Certified bond orders and spin densities of a C₁₂H₁₂ non-Kekulé diradical with one hexagon in the Hubbard model

The molecule is C₁₂H₁₂, with the SMILES [CH2]C(=C)c1cccc(C([CH2])=C)c1. Its 12 carbons, numbered in that order, have one π orbital each, and the 12 bonds are 1–2–3, 4–5–…–10, 2–4, 4–12, 8–12 and 9–11. The Hamiltonian is H = −t Σ hᵢⱼ + U Σ nᵢ↑nᵢ↓, where hᵢⱼ = Σσ (c†ᵢσ cⱼσ + h.c.) hops along a bond. Here t = 1 and U = 3, so energies are in units of t.

Consider the lowest state of this finite lattice model with 12 π electrons and total spin S = Sᶻ = 1, or the equal mixture if there are several. We bound its expectation values of 12 local operators X, such as h₅₆, Sᶻ₁, n₁↑n₁↓ and S₁·S₂. A bond's order is ⟨hᵢⱼ⟩/2.

Bounds are rounded outwards (lower ones down, upper ones up). Ratios and percentages come from the printed numbers.

The Hückel levels are ±2.288, ±1.848, ±1.414, ±0.874, ±0.765 and 0 (twice), so 12 free electrons leave an open shell, with two in the two orbitals at 0. A Lanczos vector of spin 1 over 627,264 determinants shows that the lowest triplet has ⟨H⟩ ≤ −8.0253, against −6.9641 for the best determinant found, a correlation energy of 1.0612. So that triplet's ⟨X⟩ lies between the least and greatest values over all moments that obey its ceiling on ⟨H⟩, make ⟨A†B⟩ a positive semidefinite matrix, and have ⟨A†Z⟩ = 0 for Z = Σnᵢ − 12 and the total Sᶻ − 1 and S⁺. They are also invariant under particle–hole conjugation and the eight permutations of the atoms that preserve H. A and B run over 1, cᵢσ, nᵢ, nᵢ↑nᵢ↓, cᵢ↑cᵢ↓ and the spins Sᵢ and the families below, together with adjoints, spin-rotated images and i ↔ j.

level | added | moments | ⟨H⟩ ≥ | room under the ceiling | room/correlation energy | seconds for all X
1 | nᵢ↓cᵢ↑ on the 12 atoms | 288 | −8.7172 | 0.6919 | 65% | 2.4
2 | Sᶻᵢcⱼ↑ + S⁻ᵢcⱼ↓ on the 12 bonds | 558 | −8.3006 | 0.2753 | 26% | 8.3
3 | Sᶻᵢcₖ↑ + S⁻ᵢcₖ↓ on the 16 pairs i, k two bonds apart; c†ⱼ↓cᵢ↑cᵢ↓ on the 12 bonds | 1758 | −8.1761 | 0.1508 | 14% | 97
4 | stationarity conditions, ⟨[H, A†B]⟩ = 0, true of any eigenstate, for A and B of the form cᵢ↑ or nᵢ↓cᵢ↑ | 1816 | −8.1681 | 0.1428 | 13% | 120

Each end of each interval on ⟨X⟩ has its own verified certificate.

X | free electrons | level 1 | level 2 | level 3 | level 4 | symmetry-averaged trial state
h₁₂ | 1.323 | [0.62, 1.39] | [0.81, 1.30] | [0.900, 1.257] | [0.980, 1.159] | 1.115
h₂₄ | 0.699 | [0.06, 1.40] | [0.28, 1.16] | [0.362, 1.015] | [0.472, 0.875] | 0.643
h₄₅ | 1.240 | [0.23, 1.61] | [0.61, 1.44] | [0.775, 1.355] | [0.849, 1.243] | 1.105
h₄,₁₂ | 1.265 | [0.28, 1.40] | [0.67, 1.35] | [0.823, 1.302] | [0.879, 1.222] | 1.125
h₅₆ | 1.340 | [0.39, 1.42] | [0.76, 1.38] | [0.905, 1.338] | [0.979, 1.258] | 1.177
h₅₆ − h₂₄ | 0.641 | [−0.56, 1.19] | [−0.13, 0.95] | [0.068, 0.859] | [0.224, 0.709] | 0.534
Sᶻ₁ | 0.250 | [−0.06, 0.39] | [0.10, 0.37] | [0.169, 0.364] | [0.188, 0.350] | 0.304
Sᶻ₂ | 0.000 | [−0.28, 0.29] | [−0.26, 0.16] | [−0.236, 0.092] | [−0.182, 0.039] | −0.094
n₁↑n₁↓ | 0.187 | [0.014, 0.152] | [0.035, 0.127] | [0.046, 0.116] | [0.061, 0.094] | 0.079
n₄↑n₄↓ | 0.250 | [0.04, 0.28] | [0.086, 0.222] | [0.105, 0.206] | [0.112, 0.187] | 0.160
S₁·S₂ | −0.164 | [−0.65, 0.65] | [−0.42, −0.19] | [−0.376, −0.228] | [−0.342, −0.261] | −0.315
S₂·S₄ | −0.046 | [−0.65, 0.65] | [−0.35, 0.08] | [−0.237, 0.029] | [−0.224, 0.022] | −0.080

Level 1 proves that the interaction lowers ⟨n₁↑n₁↓⟩. Level 2 proves that the interaction lowers ⟨S₁·S₂⟩. Level 3 proves that bond 5–6 has a higher order than 2–4. No level proves that the spin density on atom 2 is negative, as in the trial state. Subtracting level 4's intervals of h₅₆ and h₂₄ would give [0.104, 0.786], 1.41 times as wide as bounding the difference itself. Stationarity narrows the intervals by 8% for S₂·S₄ up to 53% for n₁↑n₁↓.

A worse trial state raises the ceiling. At level 3 the interval for h₂₄ then grows like this:

ceiling raised by | room | interval | width/√room
0 | 0.1508 | [0.362, 1.015] | 1.7
0.2 | 0.3508 | [0.191, 1.178] | 1.7
0.5 | 0.6508 | [0.014, 1.341] | 1.6
2 | 2.1508 | [−0.529, 1.756] | 1.6

From the first row to the third, the width goes as the room to the power 0.48, near the ½ expected if the least energy at fixed ⟨X⟩ is quadratic in ⟨X⟩.